Torsional levels of fluoro(dichloromethyl)silane

Let φ be the H–C–Si–F dihedral angle of fluoro(dichloromethyl)silane (SMILES F[SiH2]C(Cl)Cl). In cm⁻¹, on 2π-periodic functions,

H = −(d/dφ)F(d/dφ) + V, F = 0.612 + 0.006 cos φ − 0.041 cos 2φ,
V = 747 − 258 cos φ + 80 cos 2φ + 573 cos 3φ − 3 cos 4φ − 11 cos 5φ.

V was fitted to MP2/def2-TZVP energies along a relaxed scan (rms error 6 cm⁻¹), and F to the inverse reduced moment of inertia; the rounded numbers define H. Let E₀ < E₁ < … be the levels whose states are even in φ. Bound the ground level E₀ and the spacings above it, and find what they prove about the shape of fluoro(dichloromethyl)silane. All claims are about this model, not about experiment.

Bounds, including derived ones, the tabulated min U and any figure marked "at least" or "at most", are rounded outwards (lower ones down, upper ones up). Percentages come from the printed numbers.

Between 0° and 180°, V peaks at 0° (1128.0) and 124° (1426.0). The well at 60° has V = 0.935 and V″ = 5550.76, so its harmonic quantum is √(2·0.635181·5550.76) = 83.973 and its harmonic ground level 42.922. The well at 180° has V = 520.000 and V″ = 4352.00, so its harmonic quantum is √(2·0.565000·4352.00) = 70.127 and its harmonic ground level 555.064.

For any S(φ), Barta's inequality with exp S gives E₀ ≥ min U, where U = V − (FS′)′ − FS′². A cosine series S makes U a polynomial in cos φ, whose minimum is checked by Sturm's theorem.

S = 27 cos φ − 13.3 cos 2φ gives U ≈ 302.1 + 195.3 cos φ + 292.9 cos 2φ + 119.0 cos 3φ + 206.1 cos 4φ + 4.8 cos 5φ − 7.3 cos 6φ, with the minima 25.9 at 59° and 33.0 at 129°.

S = 1.73 cos φ − 0.61 cos 2φ − 6.98 cos 3φ gives a U with the minima 41.804 at 55°, 41.802 at 65° and 553 at 180°.

S = 24.538 cos φ − 14.9555 cos 2φ − 1.24 cos 3φ − 1.47 cos 4φ gives a U with the minima 42.055 at 55°, 42.055 at 65° and 42.208 at 145°.

cosines in S | best min U found | distance to the upper bound 42.522154, relative to the zero-point energy 41.6 | time
1 | 0.9 | 100% | 60 ms
2 | 25.9 | 40% | 100 ms
3 | 41.80 | 1.7% | 100 ms
4 | 42.05 | 1.1% | 200 ms
6 | 42.497 | 0.060% | 400 ms
8 | 42.5201 | 0.0049% | 600 ms
12 | 42.522073 | 0.00019% | 1.2 s

Excited levels need another argument. Keep cos mφ for m ≤ M. Within the omitted waves H ≥ 0.565m², and only the first 5 of them couple back, so a finite matrix bounds every level from below. That floor passes E₇ only from m ≈ √(554.8/0.565) = 31.3. The upper ends are Ritz values, and the results after this table use M = 56. Rows that would repeat the one above are left out.

M | E₀ | E₇ | time
16 | [−22, 44] | [273, 729] | 10 ms
24 | [42.475, 42.535] | [403, 579] | 20 ms
32 | [42.522108, 42.522187] | [492, 555] | 30 ms
40 | [42.522153, 42.522154] | [554.807331, 554.807332] | 40 ms

In this table Barta's bound with 4 cosines is passed at M = 24. The lowest harmonic level, 42.922, is too high by at least 0.39.

With E₁ in [124.9509, 124.9510], the spacing E₁ − E₀ is 82.428 to 82.429. The same truncation works in the other sector, where the bounds are subtracted before rounding. Among sin mφ, the lowest level is at most 4×10⁻⁹ above E₀. E₀ is about 1085.5 below the lowest peak, at 0°.

Which levels belong to the well at 180°? A Ritz vector's residual, over the certified distance to the neighbouring levels, bounds the error in any probability (Davis–Kahan), here by 2×10⁻⁵. The weights from 124° to 180°, with its symmetric images, are:

level | energy | weight
E₀ | [42.522153, 42.522154] | ≤ 0.001
E₁ | [124.9509, 124.9510] | ≤ 0.001
E₂ | [205.8026, 205.8027] | ≤ 0.001
E₃ | [285.0365, 285.0366] | ≤ 0.001
E₄ | [362.6070, 362.6071] | ≤ 0.001
E₅ | [438.4630, 438.4631] | ≤ 0.001
E₆ | [512.5462, 512.5463] | ≤ 0.001
E₇ | [554.807331, 554.807332] | ≥ 0.999

So E₇ is the first of these levels to lie mostly in that range, and it is below the well's rim, 1426.0. That conformer of fluoro(dichloromethyl)silane is 512.28 to 512.29 cm⁻¹ above the ground level. Against the well at 60°, the minima alone would say 519.07, and the harmonic levels 512.14.

Gaps and ratios use the printed bounds unless stated. Intermediate decimals and uncertified values are each rounded from full precision, but the harmonic levels and the differences between wells use the printed ones.